A particle in a polyiamond of 39 triangles

·· ·· ·· ·· ·· ▲A ·· ·· ·· ·· ·· ··
·· ·· ▲B ·· ▲C ▼D ▲E ▼F ▲G ▼H ▲I ··
·· ·· ▼J ▲K ▼L ▲M ▼N ▲O ▼P ▲Q ▼R ▲S
·· ·· ·· ▼T ▲U ▼V ▲W ▼X ▲Y ▼Z ·· ▼a
▼b ▲c ▼d ▲e ▼f ▲g ▼h ·· ▼i ·· ·· ··
▲j ▼k ·· ▼l ▲m ·· ·· ·· ·· ·· ·· ··

These equilateral triangles of side 1 are joined along their common edges. Bound the lowest eigenvalue λ₁ of the continuum −∇² with hard walls. Then enclose the next levels.

Bounds are rounded outwards (lower ones down, upper ones up), and the tabulated levels μ are rounded down. Gaps and ratios come from the printed bounds.

The area is 39√3/4, so Faber–Krahn gives λ₁ ≥ 1.075. Along the three lattice directions, chord lengths ℓ are at most (5, 5, 4) in N; (5, 4, 4) in E, O, U and f; (4, 4, 4) in X and g. Each chord costs at least π²/ℓ², |∇ψ|² is 2/3 of the three squared derivatives' sum, and no triangle, listed or not, has a smaller Σ1/ℓ² than the first, so λ₁ ≥ (2π²/3)(1/25 + 1/25 + 1/16) ≥ 0.9376.

Crouzeix–Raviart functions are linear on each triangle and match only at edge midpoints. Their lowest level μ obeys μu = 16u − 4s, where s sums u over the other edges of an edge's two triangles. By Collatz–Wielandt, the largest s/u for any positive u on the 45 inner edges bounds μ from below:

edge | u | s | s/u ≤
AD | 23 | 32 + 49 = 81 | 3.522
BJ | 7 | 24 | 3.429
CD | 32 | 23 + 43 + 49 = 115 | 3.594
CL | 43 | 32 + 48 + 74 = 154 | 3.582
DE | 49 | 23 + 32 + 45 + 77 = 177 | 3.613
EF | 45 | 49 + 77 + 36 = 162 | 3.600
EN | 77 | 49 + 45 + 91 + 92 = 277 | 3.598
FG | 36 | 45 + 29 + 56 = 130 | 3.612
GH | 29 | 36 + 56 + 13 = 105 | 3.621
GP | 56 | 36 + 29 + 80 + 57 = 202 | 3.608
HI | 13 | 29 + 18 = 47 | 3.616
IR | 18 | 13 + 35 + 16 = 64 | 3.556
JK | 24 | 7 + 48 + 31 = 86 | 3.584
KL | 48 | 43 + 24 + 31 + 74 = 172 | 3.584
KT | 31 | 24 + 48 + 40 = 112 | 3.613
LM | 74 | 43 + 48 + 91 + 86 = 268 | 3.622
MN | 91 | 77 + 74 + 86 + 92 = 329 | 3.616
MV | 86 | 74 + 91 + 69 + 77 = 311 | 3.617
NO | 92 | 77 + 91 + 80 + 85 = 333 | 3.620
OP | 80 | 56 + 92 + 85 + 57 = 290 | 3.625
OX | 85 | 92 + 80 + 75 + 61 = 308 | 3.624
PQ | 57 | 56 + 80 + 35 + 35 = 206 | 3.615
QR | 35 | 18 + 57 + 35 + 16 = 126 | 3.600
QZ | 35 | 57 + 35 + 34 = 126 | 3.600
RS | 16 | 18 + 35 + 5 = 58 | 3.625
Sa | 5 | 16 | 3.200
TU | 40 | 31 + 69 + 45 = 145 | 3.625
UV | 69 | 86 + 40 + 45 + 77 = 248 | 3.595
Uf | 45 | 40 + 69 + 27 + 26 = 162 | 3.600
VW | 77 | 86 + 69 + 75 + 48 = 278 | 3.611
WX | 75 | 85 + 77 + 48 + 61 = 271 | 3.614
Wh | 48 | 77 + 75 + 21 = 173 | 3.605
XY | 61 | 85 + 75 + 34 + 27 = 221 | 3.623
YZ | 34 | 35 + 61 + 27 = 123 | 3.618
Yi | 27 | 61 + 34 = 95 | 3.519
bc | 3 | 6 + 3 = 9 | 3.000
cd | 6 | 3 + 3 + 13 = 19 | 3.167
ck | 3 | 3 + 6 + 1 = 10 | 3.334
de | 13 | 6 + 27 + 13 = 46 | 3.539
ef | 27 | 45 + 13 + 13 + 26 = 97 | 3.593
el | 13 | 13 + 27 + 4 = 44 | 3.385
fg | 26 | 45 + 27 + 21 = 93 | 3.577
gh | 21 | 48 + 26 = 74 | 3.524
jk | 1 | 3 | 3.000
lm | 4 | 13 | 3.250

So μ ≥ 16 − 4×29/8 = 3/2, from OP, RS and TU. Liu's bound 1/λ₁ ≤ 1/μ + (0.1893h)² allows for what such functions miss on triangles of side h. With h = 1 it gives λ₁ ≥ 1.423. From above, take a continuous piecewise linear ψ with these values on the lattice with h = 1/2, where dots lie on the wall:

                         ·
                       ·   ·
             ·       ·   3   ·   ·   ·   ·   ·
           ·   ·   ·   6   9   9   8   6   3   ·
         ·   1   ·   8  14  16  15  12   8   4   ·
           ·   3   8  15  19  19  16  12   6   2   ·
             ·   6  12  17  19  17  13   7   ·   0   ·
               ·   7  13  15  13  10   6   ·   ·   ·
 ·   ·   ·   ·   ·   7   9   8   ·   3   ·       ·
   ·   0   0   1   2   4   4   ·   ·   ·
     ·   0   ·   1   ·   ·   ·       ·
   ·   0   ·   ·   0   ·
 ·   ·   ·       ·   ·   ·

With Σψ² = 5068 and Σψψ′ = 13470 over neighbouring pairs, λ₁ ≤ 32(15204 − 13470)/(15204 + 13470) ≤ 1.936. On finer meshes, the same two methods give:

h | edges | μ | lower | upper | gap/upper | time
1/2 | 207 | 1.6938 | 1.668 | 1.925 | 13% | 10 ms
1/4 | 882 | 1.749 | 1.742 | 1.837 | 5.2% | 20 ms
1/8 | 3636 | 1.772 | 1.770 | 1.807 | 2.0% | 50 ms
1/16 | 14760 | 1.781 | 1.780 | 1.796 | 0.89% | 1.0 s (also bounding λ₂ to λ₉)

The finest mesh also proves λ₂ ≥ ρ = 3.54. For a normalized trial state u of energy Λ < ρ and a field σ with div σ = −Λu, let η² = ∫|σ − ∇u|². Lehmann–Goerisch gives 1/λ₁ ≤ 1/Λ + ρη²/(Λ²(ρ − Λ)).

degree | triangles | η² | lower | upper Λ | gap/upper | time
2 | 156 | 0.027 | 1.753 | 1.807 | 3.0% | 10 ms
4 | 156 | 0.0069 | 1.778 | 1.7925 | 0.81% | 20 ms
2 | 332, graded | 0.00363 | 1.7839 | 1.791312 | 0.41% | 20 ms
4 | 508, graded | 3.25×10⁻⁵ | 1.788101 | 1.7881672 | 0.0037% | 60 ms

With λ₆ ≥ 8.69 and five trial states of degree 4, the matrix form of the same bound gives:

level | Liu, h = 1/16 | lower | upper | upper over λ₁'s
2 | 3.545 | 3.55773 | 3.55792 | 1.99
3 | 4.979 | 5.00353 | 5.00400 | 2.80
4 | 6.193 | 6.22695 | 6.22795 | 3.48
5 | 7.225 | 7.2705 | 7.2729 | 4.07